Densest packings on the bcc lattice that avoid given separations

The infinite bcc lattice consists of the integer points (x, y, z) with all three coordinates even or all odd, with metric R² = x² + y² + z². Each site has an occupation n = 0 or 1. Pairs fall into symmetry classes, and no two particles may form a pair of an excluded class.

class | R² | example | pairs per site
1 | 3 | (0,0,0) to (1,1,1) | 4
2 | 4 | (0,0,0) to (2,0,0) | 3
3 | 8 | (0,0,0) to (2,2,0) | 6
4 | 11 | (0,0,0) to (3,1,1) | 12

Bound the greatest density θ of this hard-core gas, over all configurations, when the excluded classes are {1}, {1, 2}, {1, 2, 3} or {1, 2, 3, 4}.

An inequality that holds in every state of a small cluster can be averaged over all the cluster's symmetry images. That makes it a linear constraint on θ = ⟨n⟩ in any configuration, periodic or not. Below, a, b, c, … are the values on a cluster's sites, in order, and brackets give the classes of their pairs.

Excluding {1}.
On the pair a (0,0,0), b (1,1,1) [excluded], ⟨(1−a)(1−b)⟩ = 1 − 2θ ≥ 0. Hence θ ≤ 1/2.
With particles only where x ≡ 0 mod 2 (2-site cell, B2 order), θ = 1/2 is attained.

Excluding {1, 2}.
On the triangle a (0,0,0), b (2,0,0), c (1,1,1) [all pairs excluded], only one particle fits, so 1 − 3θ ≥ 0. Hence θ ≤ 1/3.
On the tetrahedron a (0,0,0), b (2,0,0), c (1,−1,1), d (1,1,1) [all pairs excluded], only one particle fits, so 1 − 4θ ≥ 0. Hence θ ≤ 1/4.
With particles only where x + y + z ≡ 0 mod 4 (4-site cell, D0₃ order), θ = 1/4 is attained.

Excluding {1, 2, 3}.
On a (1,1,−1), b (0,0,0), c (2,0,0), d (0,2,0), e (2,2,0), f (1,−1,1), g (−1,1,1), k (1,1,1), l (0,0,2), m (2,0,2), o (0,2,2), p (2,2,2), add these lines, whose means follow the arrows:
  3p − (a + b + c + d + e + f + g + k + l + m + o) → −8θ
  al + am + ao + cg + df + ef + eg + fo + gm − 3(ap + fp + gp) → 0, in a further class 4, with R² = 11
  co + dm + el − 3bp → 0, in a further class 5, with R² = 12
Over 29 allowed states the least sum is −1, so 1 − 8θ ≥ 0. Hence θ ≤ 1/8.
With particles only at (0,0,0), with periods (2,2,2), (2,−2,2), (−2,2,2) (8-site cell, space group Im-3m), θ = 1/8 is attained.

Excluding {1, 2, 3, 4}. The bound θ ≤ 1/8 still holds.
With the same packing, θ = 1/8 is attained.

excluded classes | sites in the largest cluster that the bound uses | upper bound | packing's density | gap relative to that density
{1} | 2 | 1/2 | 1/2 | 0
{1, 2} | 4 | 1/4 | 1/4 | 0
{1, 2, 3} | 12 | 1/8 | 1/8 | 0
{1, 2, 3, 4} | 12 | 1/8 | 1/8 | 0